Contact forces on a line: energy bounds for ABC with masses 1 : 2 : 1

Particles on a continuous line, at zero total momentum, have H = Σpᵢ²/2mᵢ − Σgᵢⱼ δ(xᵢ − xⱼ), with ħ = 1, masses m_A = 1, m_B = 2 and m_C = 1, and couplings g_AC = −1, g_BC = 4 and g_AB = 1, 2 or 5. Bound the bottom E of the spectrum of ABC, and test its stability.

Bounds given as decimals are rounded outwards (lower ones down, upper ones up), and decimal values of ε down. Percentages come from the printed numbers.

Pairs. If the kinetic energy is shared out as Σaᵢⱼpᵢⱼ², with pᵢⱼ conjugate to xᵢ − xⱼ, each attractive pair contributes at least −g²/4a. With μ the reduced mass, the naive a = 1/(4μ) drops the pairs' overall motion, and Hall and Post's a = (mᵢ + mⱼ)/(2μΣm) does not. Their optimized version also mixes spectators' momenta into each pᵢⱼ (particles are numbered alphabetically). Percentages are gaps to the best upper bound, relative to its size.
For g_AB = 1, the attractive pairs AB and BC get a = (3/8, 3/8) and E ≥ −2/3 − 32/3 = −34/3 (113%), or a = (9/16, 9/16) and E ≥ −4/9 − 64/9 = −68/9 (42%). With p₁₂ = (p₁ − p₂)/2 − (99/208)p₃ and p₂₃ = (p₂ − p₃)/2 + (3/16)p₁, the shares can be a = (0.6701, 0.7495), rounded down, and E ≥ −5.710 (7.1%).
For g_AB = 2, the attractive pairs AB and BC get a = (3/8, 3/8) and E ≥ −8/3 − 32/3 = −40/3 (125%), or a = (9/16, 9/16) and E ≥ −16/9 − 64/9 = −80/9 (50%). With p₁₂ = (p₁ − p₂)/2 − (101/238)p₃ and p₂₃ = (p₂ − p₃)/2 + (4/17)p₁, the shares can be a = (0.69696, 0.74597), rounded down, and E ≥ −6.797 (15%).
For g_AB = 5, the attractive pairs AB and BC get a = (3/8, 3/8) and E ≥ −50/3 − 32/3 = −82/3 (121%), or a = (9/16, 9/16) and E ≥ −100/9 − 64/9 = −164/9 (47%). With p₁₂ = (p₁ − p₂)/2 − (23/78)p₃ and p₂₃ = (p₂ − p₃)/2 + (21/58)p₁, the shares can be a = (0.7362, 0.7187), rounded down, and E ≥ −14.06 (13%).

Orderings. Cut space into the orderings of the particles, and split each contact's g into shares y and y′ for the two orderings that meet there. In one ordering, give the particles numbers u that step up by y from left to right. Completing the squares |∂ᵢΨ + 2mᵢuᵢΨ|², with Σmu shifted to 0, absorbs those shares and leaves the energy ε = −2[Σmu² − (Σmu)²/Σm], so E ≥ min ε. One choice is y = g/2. Another is Barta's, 2mᵢuᵢ = −∂ᵢ ln ψ for ψ = exp(−Σκᵢⱼ|xᵢ − xⱼ|) with κ = μg, and then ε is ψ's local energy. Mirror images are counted together.
For g_AB = 1, κ = 2/3 (AB), −1/2 (AC) and 8/3 (BC).
ordering | ε for y = g/2 | 2mu from ψ | its ε
ABC | −59/8 | −1/6, −2, 13/6 | −121/36
ACB | −51/8 | −1/6, −19/6, 10/3 | −281/36
BAC | −3/8 | −10/3, 7/6, 13/6 | −209/36
Halving is limited by ABC, where u = (0, 1/2, 5/2) and E ≥ −2[27/4 − (7/2)²/4] = −59/8 (38%). Barta's choice is limited by ACB, and gives E ≥ −281/36 (46%).
For g_AB = 2, κ = 4/3 (AB), −1/2 (AC) and 8/3 (BC).
ordering | ε for y = g/2 | 2mu from ψ | its ε
ABC | −19/2 | −5/6, −4/3, 13/6 | −113/36
ACB | −51/8 | −5/6, −19/6, 4 | −337/36
BAC | −11/8 | −4, 11/6, 13/6 | −289/36
Halving is limited by ABC, where u = (0, 1, 3) and E ≥ −2[11 − 5²/4] = −19/2 (60%). Barta's choice is limited by ACB, and gives E ≥ −337/36 (58%).
For g_AB = 5, κ = 10/3 (AB), −1/2 (AC) and 8/3 (BC).
ordering | ε for y = g/2 | 2mu from ψ | its ε
ABC | −163/8 | −17/6, 2/3, 13/6 | −233/36
ACB | −51/8 | −17/6, −19/6, 6 | −649/36
BAC | −83/8 | −6, 23/6, 13/6 | −673/36
Halving is limited by ABC, where u = (0, 5/2, 9/2) and E ≥ −2[131/4 − (19/2)²/4] = −163/8 (64%). Barta's choice is limited by BAC, and gives E ≥ −673/36 (51%).

Best shares. Maximizing min ε, with y + y′ ≥ g at each contact, is a convex problem, whose solution is rounded here. The last column compares its multipliers with the orderings' probabilities in the best one-term trial state, each rounded so that they add up to 1. For g_AB = 1:
ordering | y | ε | probability
ABC | −0.51, 2 | −5.371 | 0.484 / 0.500
ACB | −1.24, 2 | −5.347 | 0.481 / 0.500
BAC | 1.51, 0.24 | −5.372 | 0.035 / <0.001
So E ≥ −5.372, and with six decimals in y, E ≥ −5.359 (0.48%, 0.05 s).
For g_AB = 2:
ordering | y | ε | probability
ABC | 0.23, 1.92 | −6.051 | 0.434 / 0.502
ACB | −0.94, 2.08 | −6.068 | 0.404 / 0.363
BAC | 1.77, −0.06 | −6.059 | 0.162 / 0.135
So E ≥ −6.068, and with six decimals in y, E ≥ −6.059 (2.2%, 0.01 s).
For g_AB = 5:
ordering | y | ε | probability
ABC | 2.17, 1.35 | −12.73 | 0.414 / 0.491
ACB | −0.27, 2.65 | −12.73 | 0.256 / 0.219
BAC | 2.83, −0.73 | −12.69 | 0.330 / 0.290
So E ≥ −12.73, and with six decimals in y, E ≥ −12.72 (2.7%, 0.02 s).

Upper bounds. The state exp(−Σ c × gap between neighbours) is continuous if each rate c depends only on the two groups that the gap separates, and an ordering then has weight Π1/c, as does its mirror image.
For g_AB = 1, ψ has c = 1/6 (A|BC), 10/3 (B|AC) and 13/6 (C|AB), and the weighted mean of its ε gives E ≤ −349/68. Rates (0.0031, 2.7, 2.7) give −5.332, and a sum of six such terms gives −5.333 (0.04 s).
For g_AB = 2, ψ has c = 5/6 (A|BC), 4 (B|AC) and 13/6 (C|AB), and the weighted mean of its ε gives E ≤ −5.646. Rates (0.97, 3.6, 2.6) give −5.858, and a sum of six such terms gives −5.929 (0.7 s).
For g_AB = 5, ψ has c = 17/6 (A|BC), 6 (B|AC) and 13/6 (C|AB), and the weighted mean of its ε gives E ≤ −11.89. Rates (3.3, 5.6, 2.5) give −12.24, and a sum of six such terms gives −12.39 (0.7 s).

Result. The same method bounds the fragments, whose energies are the break-up thresholds. For g_AB = 1, −5.359 ≤ E ≤ −16/3, the latter from a free dimer. The thresholds obey E(BC) ≥ −16/3, E(AB) ≥ −1/3 and E(AC) ≥ 0, so stability is not proved. For g_AB = 2, −6.059 ≤ E ≤ −5.929. The thresholds obey E(BC) ≥ −16/3, E(AB) ≥ −4/3 and E(AC) ≥ 0, so ABC is stable by at least 0.59. For g_AB = 5, −12.72 ≤ E ≤ −12.39. The thresholds obey E(AB) ≥ −25/3, E(BC) ≥ −16/3 and E(AC) ≥ 0, so ABC is stable by at least 4.0.